Weighted clusters for the spin-1/2 XXZ model on a five-coordinated tetragonal net, J = (1, 0.2, 0.8), Δ = −0.5

Spins 1/2 sit on an infinite five-coordinated tetragonal net. Its 3D cell has four sites (A1 to A4), and A4(1,0,0) is A4 shifted by (1,0,0) cells. Each cell's ten bonds form three symmetry classes:
class 1, J₁ = 1: A1–A2, A1–A3, A2–A4, A3–A4 (making squares)
class 2, J₂ = 0.2: A1–A4(1,0,0), A1–A4(0,0,−1), A2–A3(0,−1,0), A2–A3(−1,−1,−1) (making chains)
class 3, J₃ = 0.8: A1–A4(1,1,0), A2–A3(0,−1,−1) (making dimers)
H = Σ J (SˣᵢSˣⱼ + SʸᵢSʸⱼ + Δ SᶻᵢSᶻⱼ) counts each bond once, with Δ = −0.5 and ħ = 1. Bound the ground-state energy per site, e.

Bounds are rounded outwards (lower ones down, upper ones up), and a tiny safety margin can shift even round values. Unless stated otherwise, gaps and percentages come from the printed numbers.

Let t₁, t₂, t₃ be the means of ⟨SˣSˣ + SʸSʸ⟩ over each class and z₁, z₂, z₃ those of ⟨SᶻSᶻ⟩ over each class. Then e = t₁ + 0.2 t₂ + 0.4 t₃ − 0.5 z₁ − 0.1 z₂ − 0.2 z₃. One bond splits by its total Sᶻ, with levels −0.375, 0.625, −0.125 in class 1; −0.075, 0.125, −0.025 in class 2; −0.3, 0.5, −0.1 in class 3. Term by term, e ≥ −0.375 − 0.075 − (1/2) × 0.3 = −0.6000.

Any state bounds e from above. These repeat a unit along the given cell vectors, perhaps with commuting or disjoint gates on top, so that interval arithmetic can evaluate them on the infinite lattice.
optimized unit | repeated by | e ≤
16 unentangled spins | (1,2,1) (1,0,1) (1,0,−1) | −0.3549
16 spins with 40 commuting gates exp(−iθSᶻSᶻ), one a bond, in local axes | (1,2,1) (1,0,1) (1,0,−1) | −0.3651
one 16-site cluster | (1,2,1) (1,0,1) (1,0,−1) | −0.3661
one 16-site cluster joined by four 4-site gates | (1,2,1) (1,0,1) (1,0,−1) | −0.3684

For Anderson's cluster bound, spread one cell's total couplings, 4 for t₁, 0.8 for t₂, 1.6 for t₃, −2 for z₁, −0.4 for z₂ and −0.8 for z₃, over the matching terms in a cluster, to make an operator W. Averaged over its symmetry copies, ⟨W⟩ = 4e in the ground state, so e ≥ λ/4 for its lowest eigenvalue λ. The weights can be tuned, and other terms added with weights that cancel over equivalent places, since neither changes that average. These are five of 38 clusters tried with tuned weights, each the best trade-off of bound and simplicity in its size range, except IV, picked as a weaker contrast:
I, a pentagon with two of its 15 neighbours: A1, A2, A3(0,−1,0), A1(0,−1,0), A4(1,0,0), A3(0,−1,−1), A2(1,0,0)
II, a pentagon with four of its 15 neighbours: A1, A2, A3(0,−1,0), A1(0,−1,0), A4(1,0,0), A3(0,−1,−1), A2(1,0,0), A4(0,−1,−1), A4
III, a class-2 bond with six of its eight neighbours and four further sites: A1, A4(1,0,0), A2, A3(1,0,0), A3, A2(1,0,0), A1(0,−1,0), A4(1,1,0), A3(0,−1,−1), A2(1,1,1), A4, A1(1,0,0)
IV, a class-3 bond with its eight neighbours and two further sites: A1, A4(1,1,0), A3, A2(1,1,0), A2, A3(1,1,0), A4, A1(1,1,0), A1(0,1,0), A4(1,0,0), A4(0,0,−1), A1(1,1,1)
V, a class-2 bond with six of its eight neighbours and six further sites: A1, A4(1,0,0), A2, A3(1,0,0), A3, A2(1,0,0), A1(0,−1,0), A4(1,1,0), A3(0,−1,−1), A2(1,1,1), A4, A1(1,0,0), A4(0,−1,−1), A1(1,1,1)

The table has certified lower bounds on e, with the number of free weights in brackets. The gap is from a row's best bound to the best trial state's energy, relative to that energy's magnitude, 0.3684.
cluster | sites | bonds by class | equal weights | tuned weights | added pair terms | gap | seconds
I | 7 | 3+3+2 | −0.4403 | −0.4354 (10) | −0.4334 (26) | 18% | 0.3
II | 9 | 5+4+2 | −0.4117 | −0.3977 (16) | −0.3943 (44) | 7.0% | 1
III | 12 | 8+3+4 | −0.4061 | −0.3945 (10) | −0.3919 (34) | 6.4% | 3
IV | 12 | 8+4+1 | −0.4319 | −0.4263 (6) | −0.3861 (12) | 4.8% | 2
V | 14 | 10+5+4 | −0.4013 | −0.3882 (14) | −0.3851 (48) | 4.5% | 16
On V, tuned weights close 40% of the gap from −0.4013 and added pair terms 9.4%.

Number the sites of III from 1 to 12. Each row's terms share its weight evenly.
for | terms | equal weight | mean in a ground state of that W | tuned weight
t₁ | 1–3, 2–4 | 1 | −0.284 | 2.17
t₁ | 1–5, 2–6 | 1 | −0.290 | 1.78
t₁ | 3–11, 4–12 | 1 | −0.306 | −0.03
t₁ | 5–11, 6–12 | 1 | −0.319 | 0.08
t₂ | 1–2 | 4/15 | 0.090 | 0.43
t₂ | 5–10, 6–9 | 8/15 | −0.230 | 0.37
t₃ | 1–8, 2–7 | 0.8 | −0.341 | 0.26
t₃ | 3–9, 4–10 | 0.8 | −0.295 | 1.34
z₁ | 1–3, 2–4 | −0.5 | −0.048 | −1.41
z₁ | 1–5, 2–6 | −0.5 | −0.053 | −1.27
z₁ | 3–11, 4–12 | −0.5 | −0.061 | 0.57
z₁ | 5–11, 6–12 | −0.5 | −0.072 | 0.11
z₂ | 1–2 | −2/15 | 0.020 | −0.24
z₂ | 5–10, 6–9 | −4/15 | −0.026 | −0.16
z₃ | 1–8, 2–7 | −0.4 | −0.095 | 0.16
z₃ | 3–9, 4–10 | −0.4 | −0.059 | −0.96
Equal weights let t₂ be −0.230 on 5–10 but 0.090 on the equivalent 1–2. Tuning gives these two terms the weights 0.19 and 0.43, and both means become −0.046 in a mixture of the tuned W's lowest states. For total Sᶻ = 0, 1, 2, 3, 4, W's lowest levels are −1.5777, −1.5576, −1.5333, −1.4266, −1.3244, and no other sector goes below the least of them. With these rounded weights, interval Cholesky factorization proves W ≥ −1.5778, so e ≥ −0.3945.

That optimum still tells apart operators that the lattice makes equivalent. Added terms equalize the sets (a), (b) and (c) in turn, each the best of up to four tried, using five of the 24 further free weights.
set | added terms | mean just before its turn | weight
(a) | SˣSˣ + SʸSʸ on 1–4, 2–3 | 0.021 | 0.33
(a) | SˣSˣ + SʸSʸ on 1–10, 2–9 | 0.013 | −0.02
(a) | SˣSˣ + SʸSʸ on 3–7, 4–8 | 0.006 | −0.17
(a) | SˣSˣ + SʸSʸ on 7–9, 8–10 | −0.039 | −0.14
(b) | SˣSˣ + SʸSʸ on 1–12, 2–11 | 0.003 | 0.06
(b) | SˣSˣ + SʸSʸ on 3–10, 4–9 | −0.023 | −0.06
(c) | SˣSˣ + SʸSʸ on 1–9, 2–10 | 0.280 | −0.18
(c) | SˣSˣ + SʸSʸ on 5–8, 6–7 | 0.292 | 0.18
The 16 earlier weights are now 2.51, 1.38, −0.02, 0.13, 0.55, 0.25, 1.22, 0.38, −1.65, −0.77, 0.49, −0.07, −0.3, −0.1, −0.73, −0.07. With this rounding, W ≥ −1.5691, so e ≥ −0.3923, a gain of 0.0022. With unrounded weights, the three steps bring 78%, 10% and 12% of the gain. The table's −0.3919 comes from a separate certificate, with all 34 free weights tuned to seven decimals.

The best lower bound is the table's entry for V with added pair terms, whose certificate isn't printed. So −0.3851 ≤ e ≤ −0.3684, which is 0.0135 to 0.0302 below the unentangled state's −0.3549. Diagonalizing 16 sites with periods (1,1,2) (1,−1,0) (0,1,−1) gives an uncertified −0.3816.
uncertified mean | optimum of cluster V | best trial state | difference × coefficient in e
t₁ | −0.3000 | −0.2815 | 0.0185
t₂ | −0.0319 | −0.0363 | −0.0009
t₃ | −0.2874 | −0.2607 | 0.0107
z₁ | −0.0565 | −0.0393 | −0.0086
z₂ | 0.0100 | 0.0008 | 0.0009
z₃ | −0.0458 | −0.0253 | −0.0041
The last column adds up to 0.0165, which differs from cluster V's gap of 0.0167 owing to rounding.

Retuning cluster III, without added terms, at other values of Δ gives these bounds, beside some of its uncertified means:
Δ | e ≥ | z₁ | z₂ | z₃
−1.1 | −0.4401 | 0.25 | 0.25 | 0.25
−0.9 | −0.3643 | −0.05 | 0.02 | −0.05
−0.7 | −0.3785 | −0.06 | 0.02 | −0.06
−0.3 | −0.4122 | −0.07 | 0.005 | −0.06
−0.1 | −0.4319 | −0.08 | −0.002 | −0.07
0.3 | −0.4788 | −0.10 | −0.01 | −0.08
Used as a trial state at another Δ, the original ground state has energy e + (z₁ + 0.2 z₂ + 0.4 z₃)(Δ + 0.5), which can't be below that row's bound. Since e ≤ −0.3684, Δ = 0.3 gives z₁ + 0.2 z₂ + 0.4 z₃ ≥ (−0.4788 + 0.3684)/0.8 ≥ −0.138 and Δ = −0.9 gives z₁ + 0.2 z₂ + 0.4 z₃ ≤ (−0.3643 + 0.3684)/(−0.4) ≤ −0.010.